Weighted Anderson clusters for the spin-(3/2, ½, 3/2) Heisenberg chain of linked isosceles triangles

Each cell n ∈ ℤ has spins aₙ, bₙ and cₙ of lengths 3/2, ½ and 3/2 (ħ = 1), and

H = Σₙ [aₙ·bₙ + bₙ·cₙ + 0.25 aₙ·cₙ + 0.5 cₙ·aₙ₊₁].

Bound the ground-state energy per cell, e, by sharing each coupling among its copies in a finite cluster, equally and then optimally.

Gaps come from the printed, rounded bounds.

If the translates of K add up to H, then e is at least K's lowest level. All bounds are verified and rounded outwards. On the consecutive sites a₁, b₁, c₁, a₂ (written a₁…a₂), equal shares give

K = a₁·b₁ + b₁·c₁ + (1/4) a₁·c₁ + (1/2) c₁·a₂.

The lowest sectors of K begin at −(29 + 4√19)/16 ≈ −2.902 for total spin 0 (2 multiplets), −3.361 for 1 (6), −3.022 for 2 (7) and −2.000 for 3 (5). So e ≥ −3.361.

On a₁…b₂, equal shares give

K = (1/2) (a₁·b₁ + a₂·b₂ + c₁·a₂) + b₁·c₁ + (1/4) a₁·c₁.

The lowest sectors of K begin at −3.331 for total spin ½ (8 multiplets), −3.585 for 3/2 (13), −2.897 for 5/2 (12) and −1.634 for 7/2 (8). So e ≥ −3.585.

The lowest multiplet has ⟨a₁·b₁⟩ = 0.21 and ⟨a₂·b₂⟩ = −1.22. To first order, moving part of a positive coupling to a copy with a higher mean raises the level. Optimizing and rounding gives

K = 0.8 a₁·b₁ + 0.2 a₂·b₂ + b₁·c₁ + 0.25 a₁·c₁ + 0.5 c₁·a₂.

The lowest sectors of K begin at −3.271 for total spin ½, −3.2794 for 3/2, −2.887 for 5/2 and −1.792 for 7/2. So e ≥ −3.280.

Matrix-product states of bond dimension χ give e ≤ −2.947 (χ = 2), −3.175 (χ = 4), −3.199 (χ = 8), −3.205 (χ = 16) and −3.206 (χ = 32 to 48). For 7 of the 13 clusters tried, picked by their results, the table has the lower bound with equal shares, that level's total spin, and the bound with optimized shares. A gap is the distance to −3.206 as a fraction of |e| ≈ 3.206.

cluster | spins | states | equal shares | total spin | gap | optimized | gap | time
a₁…a₂ | 4 | 128 | −3.361 | 1 | 4.8% | −3.361 | 4.8% | 0.01 s
c₁…a₃ | 5 | 512 | −3.266 | ½ | 1.9% | −3.266 | 1.9% | 0.01 s
b₁…a₃ | 6 | 1024 | −3.744 | 0 | 17% | −3.266 | 1.9% | 0.06 s
b₁…b₃ | 7 | 2048 | −3.667 | ½ | 14% | −3.253 | 1.5% | 0.06 s
a₁…a₃ | 7 | 4096 | −3.260 | ½ | 1.7% | −3.236 | 0.94% | 0.1 s
c₁…c₃ | 7 | 4096 | −3.260 | ½ | 1.7% | −3.236 | 0.94% | 0.1 s
a₁…b₃ | 8 | 8192 | −3.402 | 1 | 6.1% | −3.235 | 0.90% | 0.3 s

So −3.235 ≤ e ≤ −3.206. The lower bound comes from the row a₁…b₃, whose shares are listed below. The cluster b₁…b₃, which cuts a₁·b₁, a₁·c₁ on the left and b₃·c₃, a₃·c₃ on the right, leaves an optimized gap of 0.047, which is 1.6 times the 0.030 of a₁…a₃, which cuts c₀·a₁ on the left and a₃·b₃, a₃·c₃ on the right. On a₁…a₃ optimizing gains 0.024. With the rest kept equal, reweighting aₙ·bₙ and bₙ·cₙ alone recovers 32% of the unrounded gain; aₙ·cₙ alone, 34%; cₙ·aₙ₊₁ alone, 28% (separate gains need not add up).

On a₁…b₃, the rounded shares below, listed from left to right, prove e ≥ −3.235. At the optimum, some state of the lowest level gives all copies of a term one mean. The means are uncertified.

term | copies' means at equal shares | new shares | common mean at the optimum | trial state
aₙ·bₙ | −0.81, −0.15, −1.23 | 0.31, 0.68, 0.01 | −0.833 | −0.823
bₙ·cₙ | −0.75, −1.19 | 0.41, 0.59 | −0.808 | −0.823
aₙ·cₙ | −0.10, −0.38 | 0.09, 0.16 | 0.451 | 0.521
cₙ·aₙ₊₁ | −3.43, −3.14 | 0.36, 0.14 | −3.413 | −3.382

Periodic rings have the uncertified energies per cell −3.2653 for 2 cells (below [−3.235, −3.206]) and −3.1739 for 3 (above).

With coupling J on cₙ·aₙ₊₁, the cluster a₁…b₂ has these rounded best shares. The upper bounds use χ ≤ 16.

J | equal-share bound | shares of aₙ·bₙ | e ≥ | e ≤
0.25 | −2.866 | 1, 0 | −2.473 | −2.370
0.75 | −4.359 | 0.75, 0.25 | −4.139 | −4.056
1 | −5.162 | 0.75, 0.25 | −5.006 | −4.917
1.5 | −6.825 | 0.6, 0.4 | −6.768 | −6.660